Completing the square for a quartic double well

A particle on the line has H = −d²/dx² + V with V = 9x⁴ + x³ − x²/4 (ħ²/2m = 1). E₀ is its lowest energy. Bound E₀ from below by factorizing H, and from above by a trial state.

Bounds are rounded outwards (lower ones down, upper ones up). Gaps, and the percentages by which bounds miss, come from the rounded numbers as printed.

For real W(x), integrating ‖ψ′ + Wψ‖² by parts gives H = A†A + U, with A = d/dx + W and U = V + W′ − W². As A†A ≥ 0, E₀ ≥ inf U, and a number lies under U if the difference can be written with no negative term.

With W = ax, U = 9x⁴ + x³ − (a² + 1/4)x² + a, and inf U is largest near a = 1.92. For W = 2x,
  W′ = 2 and W² = 4x²
  U = 9x⁴ + x³ − 17x²/4 + 2
  U − 4/3 = 9x⁴ + x³ − 17x²/4 + 2/3 = 9(x² + x/18 − 1/4)² + (2/9)(x + 9/16)² + 13/384 ≥ 0
so E₀ ≥ 4/3 > 1.33.

Upper bound. The mean energy of any trial state is at least E₀. Take ψ = φ = e^(−3x²/2), so that ψ′/φ = −3x. Averaging over the normalized φ², x is Gaussian with mean 0 and variance 1/6, so ⟨x²⟩ = 1/6, ⟨x³⟩ = 0 and ⟨x⁴⟩ = 1/12. Then
  kinetic = ⟨9x²⟩ = 3/2
  potential = ⟨9x⁴ + x³ − x²/4⟩ = 3/4 − 1/24 = 17/24
and E₀ ≤ 3/2 + 17/24 = 53/24 < 2.21.

So 1.33 ≤ E₀ ≤ 2.21, a gap of 41% of the zero-point energy (2.16). Numerically (uncertified) E₀ ≈ 2.154. On the same scale the lower bound misses it by 38%, and the upper by 2.6%. In the numerical state, ⟨A†A⟩ makes up 20% of E₀ − 4/3 and ⟨U − 4/3⟩ the other 80%.